The one-dimensional soft-Coulomb model of [Be–He]²⁺

Four electrons on a continuous line repel by w(r) = 1/√(r² + 1), in atomic units. Fixed nuclei of charges 4 and 2 at x = −2 and 2 attract each with v(x) = −4/√((x + 2)² + 1) − 2/√((x − 2)² + 1). E is the lowest singlet. Nuclear repulsion is not included.

Bounds, including those on v and orbital energies, are rounded outwards (lower ones down, upper ones up). Gaps come from the printed numbers.

Cutting the line at ±10 with Neumann conditions can only lower E, and v ≥ −0.663 outside. With one, two, three or four electrons out there, their repulsion dropped and the rest bounded as below, the energy is at least −8.602 − 0.663 = −9.265, −6.627 − 2 × 0.663 = −7.953, −3.712 − 3 × 0.663 = −5.701 or −4 × 0.663 = −2.652. So a lower bound for |x| < 10 holds on the whole line, up to −9.265.

At the nuclei, v(−2) = −4 − 2/√17 = −4.485 and v(2) = −4/√17 − 2 = −2.970. Inside the cuts, orbitals 1 to 5 have energies of at least −3.712, −2.662, −2.410, −1.880, −1.474. Dropping w gives E ≥ −2 × 3.712 − 2 × 2.662 = −12.748.

A preliminary trial state gives E ≤ −9.89. Bazley's inequality w ≥ P[P(w + c)⁻¹P]⁻¹P − c holds for any projection P and shift c > 0. If P keeps the orbital products with energy under the cutoff −9.89 + 6c, all others stay at or above −9.89, and a finite matrix gives the bound. Projected singly, the pairs in the orbitals (1,1,2,2), even or odd under exchange, would trade means for harmonic means:
pair | number | ⟨w⟩ | 1/⟨1/(w + 0.1)⟩ − 0.1
(1,1) even | 1 | 0.810 | 0.770
(1,2) odd | 3 | 0.495 − 0.050 ≈ 0.445 | 0.391
(1,2) even | 1 | 0.495 + 0.050 ≈ 0.545 | 0.444
(2,2) even | 1 | 0.560 | 0.454
First order is about −12.748 + 0.810 + 3 × 0.445 + 0.545 + 0.560 ≈ −9.498. The cutoff −9.29 keeps 85 singlets and gives −9.913. The best trial state's main configurations in the first eight orbitals have these uncertified weights.
orbitals | energy | in that matrix's lowest state | in the best trial state
(1,1,2,2) | −2 × 3.712 − 2 × 2.662 = −12.748 | 0.5263 | 0.5245
(1,1,2,3) | −2 × 3.712 − 2.662 − 2.410 = −12.496 | 0.3676 | 0.3673
(1,1,2,4) | −2 × 3.712 − 2.662 − 1.880 = −11.966 | 0.0541 | 0.0536
(1,1,3,3) | −2 × 3.712 − 2 × 2.410 = −12.244 | 0.0155 | 0.0157
(1,2,2,3) | −3.712 − 2 × 2.662 − 2.410 = −11.446 | 0.0112 | 0.0111
(1,1,2,5) | −2 × 3.712 − 2.662 − 1.474 = −11.560 | 0.0058 | 0.0056
(1,2,3,3) | −3.712 − 2.662 − 2 × 2.410 = −11.194 | 0.0034 | 0.0035
all others | – | 0.0161 | 0.0187

Rayleigh–Ritz with walls at ±10 gives upper bounds, and gaps are relative to w's effect, 2.85.
c | cutoff | Neumann states | lower | upper | gap | time
0.1 | −9.29 | 85 | −9.913 | −9.897 | 0.56% | 0.18 s
0.3 | −8.09 | 236 | −9.9042 | −9.8989 | 0.19% | 0.33 s
0.7 | −5.69 | 1164 | −9.9007 | −9.8995 | 0.042% | 2.1 s
So −9.9007 ≤ E ≤ −9.8995. Removing electrons in turn (the least spin is lowest, by Lieb–Mattis) leaves [Be–He]³⁺ in [−8.60022, −8.59955], costing 1.29928 to 1.30115, then [Be–He]⁴⁺ in [−6.62692, −6.62691], costing 1.97263 to 1.97331, then [Be–He]⁵⁺ in [−3.71140, −3.71139], costing 2.91551 to 2.91553.

Moving the two nuclei gives:
distance | nuclear repulsion | that plus E
3 | 8w(3) = 2.5298 | [−7.9762, −7.9738]
3.5 | 8w(3.5) = 2.1978 | [−7.9774, −7.9750]
4 | 8w(4) = 1.94029 | [−7.9605, −7.9592]
4.5 | 8w(4.5) = 1.7354 | [−7.9411, −7.9387]
5.5 | 8w(5.5) = 1.4311 | [−7.9081, −7.9021]